Exact dimer ground states of a spin-½ chain with two dimers and a lone spin per cell

Each cell n ∈ ℤ has spins aₙ, bₙ, cₙ, dₙ and fₙ of length ½ (ħ = 1), in that order. With Tₙ = aₙ + bₙ and Uₙ = cₙ + dₙ,

H = D + λV, D = Σₙ [0.5 Tₙ² + 0.5 Uₙ²], V = Σₙ [dₙ·Tₙ₊₁ + 2 aₙ·Uₙ + fₙ·Uₙ − aₙ₊₁·Uₙ].

Singlets on these dimers have energy 0. Bracket the range −λ₋ ≤ λ ≤ λ₊ in which no state is lower.

Bounds are rounded outwards (lower ones down, upper ones up), but values after ≈ are rounded to the nearest. Percentages come from the printed bounds.

If C is a spin, or a sum of spins, outside a dimer of total spin T, and has length at most ℓ, then −r T²/2 ≤ C·T ≤ ℓ T²/2, with r = 1 for ℓ = ½ and ℓ + 1 otherwise, the triplet being the worst case. H ≥ 0 as long as each dimer's term in D pays for its terms in λV.

For λ > 0, the terms of V, grouped by dimer, obey dₙ₋₁·Tₙ ≥ −Tₙ²/2 and (aₙ + fₙ)·Uₙ + aₙ·Uₙ − aₙ₊₁·Uₙ ≥ −(2 + 1 + 1/2) Uₙ²/2, so λ₊ ≥ 2/7. H is also the sum of the translates of

(1/3) T₁² + (1/6) T₂² + 0.5 U₁² + λ[d₁·T₂ + 2 a₁·U₁ + f₁·U₁ − a₂·U₁],

which on a₁…b₂ first turns negative at |λ| = 0.4150 for total spin ½, 0.5186 for 3/2 and 0.9355 for 5/2 (and no sooner for any other), so λ₊ ≥ 0.415.

Any state with ⟨λV⟩ < 0 wins once |λ| > ⟨D⟩/|⟨V⟩|. Trial states that gained little or nothing are left out. As a product state that repeats every two cells, couple b₁ + d₁ (spin 1) with a₁ to total spin ½, pointing up, so that, for example, ⟨a₁·b₁⟩ = −1/2, ⟨bᶻ₁⟩ = 1/3 and ⟨aᶻ₁⟩ = −1/6; likewise b₂ + d₂ with a₂, pointing down; couple c₁ with f₁ to a singlet, so that ⟨c₁·f₁⟩ = −3/4; likewise c₂ with f₂. Per cell this has ⟨D⟩ = 1 and ⟨V⟩ = −67/36, so λ₊ ≤ 36/67 ≈ 0.5373. The best state of a finite run, with singlets and unpolarized lone spins elsewhere, gives λ₊ ≤ 0.5147 on a₁…f₁ (total spin ½), 0.4830 on a₁…b₂ (½), 0.4623 on a₁…f₂ (0) and 0.4483 on a₁…b₃ (0). Sharing each term among its copies in a cluster, equally or optimally, gives these lower bounds on λ₊:

best cluster tried of each length | equal shares | optimized | short of 0.4483 by | time
a₁…b₂ | 0.406 | 0.415 | 7.4% | 0.03 s
a₁…c₂ | 0.406 | 0.415 | 7.4% | 0.04 s
a₁…d₂ | 0.321 | 0.427 | 4.8% | 0.08 s
a₁…f₂ | 0.407 | 0.427 | 4.8% | 0.2 s
d₁…d₃ | 0.312 | 0.430 | 4.1% | 0.5 s
c₁…d₃ | 0.351 | 0.433 | 3.4% | 3 s

So 0.433 ≤ λ₊ ≤ 0.4483. The lower bound comes from the row c₁…d₃, and the upper from the finite run a₁…b₃, by separate certificates that are not printed.

For λ < 0, the terms of −V, grouped by dimer, obey −dₙ₋₁·Tₙ ≥ −(1/2) Tₙ²/2 and aₙ₊₁·Uₙ − (aₙ + fₙ)·Uₙ − aₙ·Uₙ ≥ −(1 + 1 + 1/2) Uₙ²/2, so λ₋ ≥ 2/5. H is also the sum of the translates of

0.5 T₂² + 0.25 U₁² + 0.25 U₂² + λ[d₁·T₂ + 2 a₂·U₂ + f₁·U₁ − a₂·U₁],

which on c₁…d₂ first turns negative at |λ| = 0.6019 for total spin ½, 0.6311 for 3/2, 0.7928 for 5/2 and 1.3333 for 7/2, so λ₋ ≥ 0.601.

As a product state that repeats every two cells, point a₁, c₁, d₁, f₁, b₂ up and b₁, a₂, c₂, d₂, f₂ down. Per cell this has ⟨D⟩ = 3/2 and ⟨V⟩ = 2, so λ₋ ≤ 3/4. Finite runs give λ₋ ≤ 0.7012 on a₁…b₂ (total spin 3/2), 0.6885 on c₁…b₃ (1) and 0.6588 on a₁…b₃ (0). Matrix-product states of bond dimension χ give λ₋ ≤ 1.2731/1.9745 ≤ 0.6448 (χ = 4), 1.2157/1.9072 ≤ 0.6375 (χ = 8) and 1.1863/1.8687 ≤ 0.6349 (χ = 16). The shares printed above for c₁…d₂ are rounded, so its optimized bound below is higher. Clusters give these lower bounds on λ₋:

best cluster tried of each length | equal shares | optimized | short of 0.6349 by | time
c₁…d₂ | 0.601 | 0.603 | 5.0% | 0.03 s
c₁…f₂ | 0.568 | 0.606 | 4.6% | 0.03 s
c₁…a₃ | 0.416 | 0.6109 | 3.8% | 0.06 s
c₁…b₃ | 0.469 | 0.614 | 3.3% | 0.1 s
a₁…a₃ | 0.503 | 0.614 | 3.3% | 0.5 s
c₁…d₃ | 0.512 | 0.621 | 2.2% | 3 s

So 0.621 ≤ λ₋ ≤ 0.6349. The lower bound comes from the row c₁…d₃, and the upper from the state with χ = 16, by separate certificates that are not printed.